The P–Se midpoint density in PSe⁺ from density matrices under an energy cap

PSe⁺ has a bond of 1.96 Å, with z pointing from P to Se. Ĥ is the Coulomb Hamiltonian of 10 electrons (38 more are frozen) in 8 orbitals: 10σ² 11σ² 12σ² 5π⁴ of Hartree–Fock (RHF) in cc-pVTZ, and the 3 virtual combinations closest to the STO-3G space. Its rounded integrals define a finite-basis problem, not the continuum one. Energies are in mEh, with totals counted from E(RHF) = −2740.349 Eh. The Fock levels are 10σ −1248 (64% on Se), 11σ −936 (56% on P), 12σ −705 (54% on P), 5π −662 (66% on Se), 6π −199 (66% on P) and 13σ 104 (55% on P). Percentages are uncertified weights of orbitals on atoms and, below, of vectors in excitations i → a of the RHF determinant (only the largest are listed).

ψ is the lowest of 328 ¹A₁ states (in C₂v), and A is the P–Se midpoint density, the density of all electrons halfway between those nuclei (in a₀⁻³). Operators are projected on these states. Enclose ⟨A⟩ in ψ by semidefinite programs over the 352 elements of the one- and two-electron density matrices, given the electron number N, the spin S and an upper bound U on the energy. Bounds are rounded outwards. Widths are taken from the printed bounds; other table entries, intermediate steps and diagnostics use unrounded values.

The one-electron matrix of A has the rounded eigenvalues 0 (×7), 0.0887, and the frozen electrons add 0.0045. Filling the unrounded ones from either end with 5 pairs gives A₋ = 0.004 ≤ A ≤ A₊ = 0.182. Shell by shell, RHF gives 0.00453 (frozen electrons) + 2×0.04870 (10σ) + 2×0.00246 (11σ) + 2×0.03750 (12σ) ≈ 0.1819. Every state has ⟨O†O⟩ ≥ 0 for O ~ aa (D), a†a† (Q) and a†a (G), and ⟨O†O + OO†⟩ ≥ 0 for aaa (T1) and a†aa (T2). For O ~ a†a that keep its spin and spatial symmetry, the eigenstate ψ also obeys 8 Brillouin equations ⟨[Ĥ, O]⟩ = 0 (B) and, being the lowest, stability, ⟨[O†, [Ĥ, O]]⟩ ≥ 0 (St). So ⟨A⟩ lies between the extremes of A over all density matrices that pass these tests and have ⟨Ĥ⟩ ≤ U; no gap is needed. With U = −91.29, from full CI, verified dual solutions give these intervals, whose widths are in units of 0.00199, the distance from RHF's 0.18185 to the uncertified true 0.17986:
conditions | largest block | seconds | energy ≥ | ⟨A⟩ | width
D and occupations ≤ 2 | 16 | 0.31 | −3944 | [0.004, 0.182] | 89
DQ | 16 | 0.49 | −503 | [0.079, 0.182] | 52
DQG | 24 | 1.1 | −101.2 | [0.1748, 0.1816] | 3.4
DQG + B | 24 | 1.1 | −101.2 | [0.1754, 0.1814] | 3.0
DQG + T1 + T2 | 160 | 26 | −92.03 | [0.1790, 0.1805] | 0.75
DQG + T1 + T2 + B | 160 | 27 | −92.03 | [0.1791, 0.1805] | 0.70

B removes 12% of the DQG width. It cannot raise the energy bound, since the relaxed set is closed under orbital rotations. T1 and T2 take the distance from that bound to U from 9.91 to 0.74, for which a square-root law predicts a width of 0.0068×√(0.74/9.91) ≈ 0.0019; it is 0.0015. Keeping occupations between 0 and 2, DQG + B gives [0.1750, 0.1815] without D, [0.161, 0.182] without Q and [0.090, 0.182] without G.

On states of this N and S, with the squares O†O sorted by O's spin, the DQG certificates read, with rounded multipliers, A − 0.1748 ⪰ 0.000319(U − Ĥ) + squares, whose mean in ψ includes 50% from singlet G, 22% from singlet Q and 14% from triplet G; and 0.1816 − A ⪰ 5.77×10⁻⁵(U − Ĥ) + squares, whose mean in ψ includes 53% from singlet G, 18% from triplet Q and 14% from triplet G. DQG's extreme one-electron density matrices (uncertified) differ most in:
element | of A | at the minimum | in ψ | at the maximum
12σ | 0.0375 | 1.907 | 1.971 | 1.983
12σ–13σ | 0.0011 | −0.065 | −0.036 | 0.001
13σ | 3×10⁻⁵ | 0.062 | 0.031 | 0.015
10σ–13σ | 0.0012 | −0.032 | −0.011 | 0.012
The minimum has |⟨[Ĥ, O]⟩| = 40 for the rotation of 10σ into 13σ, and a violated doublet T2 condition, led by a†(5π) a(5π) a(6π). The maximum has |⟨[Ĥ, O]⟩| = 51 for the rotation of 10σ into 13σ, and a violated doublet T2 condition, led by a†(5π) a(5π) a(6π).

Looser caps give these intervals, beside the extremes over genuine states under the same cap:
cap U | all ¹A₁ states (uncertified) | DQG | DQG + B | DQG + B + St
none | – | [0.004, 0.182] | [0.004, 0.182] | [0.030, 0.182]
0 (RHF) | [0.157, 0.182] | [0.150, 0.182] | [0.154, 0.182] | [0.154, 0.182]
−82.5 (CISD) | [0.1764, 0.1816] | [0.1722, 0.1819] | [0.1731, 0.1817] | [0.1731, 0.1817]
−91.29 (full CI) | [0.17978, 0.17994] | [0.1748, 0.1816] | [0.1754, 0.1814] | [0.1754, 0.1814]

With no cap, B and St leave 85% of DQG's interval, and B alone 100%. The RHF value, 0.18185, is first excluded by DQG, and DQG + T1 + T2 + B proves that correlation in this space lowers ⟨A⟩ by 0.0013 to 0.0028 a₀⁻³.